Inner projections for two fermions on a ring, with inverse-quartic repulsion

Two spin-polarized fermions on a ring have H = ½(p₁² + p₂²) + V, with V = 5/r⁴ along the chord r, for unit radius. E is the lowest level with total angular momentum 0.

Bounds are rounded outwards (lower ones down, upper ones up). Gaps come from the printed numbers.

Write the state as f(r) times the free state with momenta −1 and 1. On f, H = 1 + K + V, and means ⟨…⟩ have the weight r²(4 − r²)^(1/2) on [0, 2]. Here Krᵏ = ¼k(k + 4) rᵏ − k(k + 1) rᵏ⁻², so Kr = −2/r + (5/4)r and Kr² = −6 + 3r². Its levels are 0, 3, 8, … ⟨Krᵏ⟩ = 0 and ⟨r⟩ = μ = (64/15)/π ≈ 1.358122 give ⟨r⁻¹⟩ = (5/8)μ, ⟨r²⟩ = 2, ⟨r³⟩ = (16/7)μ, ⟨r⁴⟩ = 5, ⟨r⁵⟩ = (128/21)μ, ⟨r⁶⟩ = 14, ⟨r⁷⟩ = (4096/231)μ and ⟨r⁸⟩ = 42.

Schwarz's inequality gives V ≥ |g⟩⟨g|/⟨g²/V⟩ for any g. Choosing g = (K − ε)f makes this weaker repulsion solvable: it lifts as many of K's levels above ε as the quadratic form G = ⟨fg⟩ + ⟨g²/V⟩ has negative directions. Try f = 1, with Kf = 0 and 1/V = r⁴/5:
⟨r⁴f²⟩ = ⟨r⁴⟩ = 5.
So G = ε² − ε, negative from 0 to 1.000. Hence E − 1 ≥ 1.000.

At ε = 1.539, one level must be lifted:
f = 1 − 1.7r − 0.95r²
g = 3.4/r + 4.161 + 0.4913r − 1.38795r²
⟨fg⟩ ≈ ⟨3.4/r − 1.619 − 9.8124r − 6.17611r² + 1.89278r³ + 1.31855r⁴⟩ ≈ −11.9432
⟨g²/V⟩ ≈ ⟨2.312r² + 5.65896r³ + 4.13095r⁴ − 1.06989r⁵ − 2.26183r⁶ − 0.27276r⁷ + 0.385281r⁸⟩ ≈ 11.9368.
G ≈ −0.0064 < 0, so E − 1 ≥ 1.539. Bazley's projection on 1, 2, 4, 8 and 16 of K's eigenfunctions gives 1.000, 1.518, 1.5556, 1.55923 and 1.5595821.

Building f from the first n of 1, r, r², …, with Rayleigh–Ritz in r, r², r³, …, encloses E − 1. Gaps are relative to V's shift of this level, about 1.56.
n | lower | upper | gap | time
2 | 1.488 | 1.578 | 5.8% | 10 ms
3 | 1.539 | 1.577 | 2.4% | 10 ms
4 | 1.5575 | 1.5642 | 0.43% | 20 ms
6 | 1.55909 | 1.55998 | 0.057% | 30 ms
8 | 1.559567 | 1.559617 | 0.0032% | 40 ms
12 | 1.5595845 | 1.5595858 | 8.3×10⁻⁵% | 70 ms
16 | 1.559584983 | 1.559585040 | 3.7×10⁻⁶% | 0.11 s
So 2.559584983 ≤ E ≤ 2.559585040.